Slicing a valley into transverse oscillators

(a) A particle in two dimensions has H = −∇² + V with V = 4x⁴ + x²/2 + (x²/2 + 1)²y² (ħ²/2m = 1). E₀ is its lowest energy. Bound E₀ from below by solving for y at fixed x, and from above by a trial state.
(b) As in (a), with V = 4x⁴ + 4x² + (x²/2 + 1)²y².

Bounds are rounded outwards (lower ones down, upper ones up). Gaps and percentages come from the rounded numbers as printed.

(a) At fixed x the y oscillator has energy at least x²/2 + 1. So E₀ is at least the lowest level of a particle on the line, for which now V = 4x⁴ + x² + 1. Its ground state is even, so work on x > 0. For real W(x), integrating ‖ψ′ + Wψ‖² by parts gives H = A†A + U, with A = d/dx + W and U = V + W′ − W² (W(0) = 0 leaves no boundary term). As A†A ≥ 0, E₀ ≥ inf U, and a number lies under U if the difference can be written with no negative term.

With W = ax, U = 4x⁴ + (1 − a²)x² + a + 1, and inf U is largest near a = 1.80. For W = 2x,
  W′ = 2 and W² = 4x²
  U = 4x⁴ − 3x² + 3
  U − 39/16 = 4x⁴ − 3x² + 9/16 = 4(x² − 3/8)² ≥ 0
so E₀ ≥ 39/16 > 2.437.

With W = bx² + ax, U = (4 − b²)x⁴ − 2abx³ + (1 − a²)x² + 2bx + a + 1, and inf U is largest near a = 1.74 and b = 0.627. For W = 7x²/12 + 7x/4,
  W′ = 7x/6 + 7/4 and W² = 49x⁴/144 + 49x³/24 + 49x²/16
  U = 527x⁴/144 − 49x³/24 − 33x²/16 + 7x/6 + 11/4
  U − 1765/648 = (x − 2/3)²(527x²/144 + 613x/216 + 61/1296) + (31/648)(x − 1/3)² ≥ 0
so E₀ ≥ 1765/648 > 2.723.

Upper bound, in the plane. Under ψ², let x and y be independent Gaussians with variances α and β, and means 0. The Gaussian has ⟨H⟩ = 1/(4α) + 1/(4β) + 12α² + α/2 + β(3α²/4 + α + 1), and α = 1/5 and β = 1/2 give E₀ ≤ 5/4 + 1/2 + 29/50 + 123/200 = 589/200 = 2.945.

So 2.723 ≤ E₀ ≤ 2.945, a gap of 7.6% of the zero-point energy. Numerically (uncertified) E₀ ≈ 2.9089. On the same scale the lower bounds 2.437 and 2.723 miss it by 16% and 6.4%, and the upper by 1.2%. The problem on the line has its level near 2.9031, so slicing causes 3.1% of the best lower bound's miss.

(b) At fixed x the y oscillator has energy at least x²/2 + 1. So E₀ is at least the lowest level of a particle on the line, for which now V = 4x⁴ + 9x²/2 + 1.

With W = ax, U = 4x⁴ + (9/2 − a²)x² + a + 1, and inf U is largest near a = 2.47. For W = 5x/2,
  W′ = 5/2 and W² = 25x²/4
  U = 4x⁴ − 7x²/4 + 7/2
  U − 847/256 = 4x⁴ − 7x²/4 + 49/256 = 4(x² − 7/32)² ≥ 0
so E₀ ≥ 847/256 > 3.308.

With W = bx² + ax, U = (4 − b²)x⁴ − 2abx³ + (9/2 − a²)x² + 2bx + a + 1, and inf U is largest near a = 2.46 and b = 0.445. For W = x²/2 + 49x/20,
  W′ = x + 49/20 and W² = x⁴/4 + 49x³/20 + 2401x²/400
  U = 15x⁴/4 − 49x³/20 − 601x²/400 + x + 69/20
  U − 69/20 = 15x⁴/4 − 49x³/20 − 601x²/400 + x = (15/4)x²(x − 2/3)² + (51/20)x(x − 5/8)² + 11x²/600 + x/256 ≥ 0
so E₀ ≥ 69/20 = 3.45.

Upper bound, in the plane. The Gaussian has ⟨H⟩ = 1/(4α) + 1/(4β) + 12α² + 4α + β(3α²/4 + α + 1), and α = 7/40 and β = 9/20 give E₀ ≤ 10/7 + 5/9 + 427/400 + 69003/128000 < 3.591.

So 3.450 ≤ E₀ ≤ 3.591, a gap of 3.9% of the zero-point energy. Numerically (uncertified) E₀ ≈ 3.5757. On the same scale the lower bounds 3.308 and 3.450 miss it by 7.5% and 3.5%, and the upper by 0.43%. The problem on the line has its level near 3.5713, so slicing causes 3.5% of the best lower bound's miss.